Seven quantum particles joined as a network of 8 bonds: bounds from springs

Seven distinguishable particles of mass 1 move in the two-dimensional continuum at zero total momentum. They are bonded along 12, 16, 23, 27, 34, 37, 45, 56, and H = Σpᵢ²/2mᵢ + Σ_bonds v(r), with ħ = 1. Bound the ground-state energy E for v = −1/r and v = r⁴.

Bounds are rounded outwards (lower ones down, upper ones up), and the constants in their formulas in the safe direction. Percentages come from the printed numbers.

If the kinetic energy is at least Σap², with each p conjugate to its bond, then E is at least the sum of the lowest levels e(a) of ap² + v. The naive split divides each particle's 1/2m equally among its bonds. Any springs kr²/2 on the bonds give a split that wastes nothing: if their ground state has ⟨r²⟩ = D on a bond, then a = kD²/2 and p = Σₗ⟨rₗ·r⟩pₗ/⟨r²⟩ (optimized Hall–Post). In the tables D, a and e are rounded down in turn, and sums count each bond of a row. For k = 1 the normal modes' z = ω² solve (z³ − 7z² + 14z − 7)(z³ − 9z² + 24z − 17) = 0, and are 0.753, 1.12, 2.45, 3.35, 3.80, 4.53, so Σω = ΣD ≈ 9.40.
bonds | naive a | D | a
12, 34 | 1/4 + 1/6 = 5/12 | 1.20303 | 0.72364
16, 45 | 1/4 + 1/4 = 1/2 | 1.23752 | 0.76572
23 | 1/6 + 1/6 = 1/3 | 1.05207 | 0.55342
27, 37 | 1/6 + 1/4 = 5/12 | 1.11229 | 0.61859
56 | 1/4 + 1/4 = 1/2 | 1.24052 | 0.76944

For v = −1/r, scaling gives e(a) = −1/a. The best springs obey k ∝ 1/D^(3/2), solved by iteration (0.07 s) and rounded.
bond | naive e | e at k = 1 | tuned k | D | a | e
12 (×2) | −2.4000 | −1.3820 | 0.62 | 1.5132 | 0.7098 | −1.4089
16 (×2) | −2.0000 | −1.3060 | 0.53 | 1.6797 | 0.7476 | −1.3377
23 | −3.0000 | −1.8070 | 1 | 1.0990 | 0.6039 | −1.6560
27 (×2) | −2.4000 | −1.6166 | 0.92 | 1.1640 | 0.6232 | −1.6047
56 | −2.0000 | −1.2997 | 0.52 | 1.7048 | 0.7556 | −1.3235
Summing over bonds gives E ≥ −18.6000 (naive), −11.7159 (k = 1) and −11.6821 (tuned k). Parabolas α + 0.563 kr²/2 that touch v lie above it, so envelope theory gives Σα + Σω ≤ −8.7608 + 7.7843 × √0.563, and E ≤ −2.9199. A Gaussian with variances sD has ⟨H⟩ ≤ 1.9461/s − 8.4504/√s, so E ≤ −9.1733 at s = 0.212. Write it as exp(−ρ²/4s). Any function of this hyperradius ρ sees at most −0.64870∇² − 27.397/ρ in 12 dimensions, the operator that reproduces those terms, so E ≤ −9.5626.
Thus −11.6821 ≤ E ≤ −9.5626. Relative to the best upper bound, the three splits fall short by 95%, 23% and 22%, and the envelope misses by 69%. Tuning the springs closes 2% of the gap left at k = 1.

For v = r⁴, scaling gives e(a) ≥ 2.34482 a^(2/3). The best springs obey k ∝ D, solved by iteration (0.06 s) and rounded.
bond | naive e | e at k = 1 | tuned k | D | a | e
12 (×2) | 1.308 | 1.8899 | 0.98 | 1.21796 | 0.72687 | 1.8956
16 (×2) | 1.477 | 1.9625 | 1 | 1.23979 | 0.76853 | 1.9673
23 | 1.127 | 1.5805 | 0.89 | 1.09960 | 0.53805 | 1.5511
27 (×2) | 1.308 | 1.7023 | 0.93 | 1.15500 | 0.62032 | 1.7055
56 | 1.477 | 1.9689 | 1 | 1.24186 | 0.77110 | 1.9717
Summing over bonds gives E ≥ 10.790 (naive), 14.6588 (k = 1) and 14.6596 (tuned k). Parabolas α + 2.91 kr²/2 that touch v lie below it, so envelope theory gives Σα + Σω ≥ −3.940 + 9.235 × √2.91, and E ≥ 11.813. A Gaussian with variances sD has ⟨H⟩ ≤ 2.3090/s + 91.685 s², so E ≤ 14.888 at s = 0.233. Functions of its hyperradius see at most −0.76967∇² + 0.54575 ρ⁴ in 12 dimensions, so E ≤ 14.818.
Thus 14.6596 ≤ E ≤ 14.818. Relative to the best upper bound, the three splits fall short by 27%, 1.1% and 1.1%, and the envelope misses by 20%. Tuning the springs closes under 1% of the gap left at k = 1.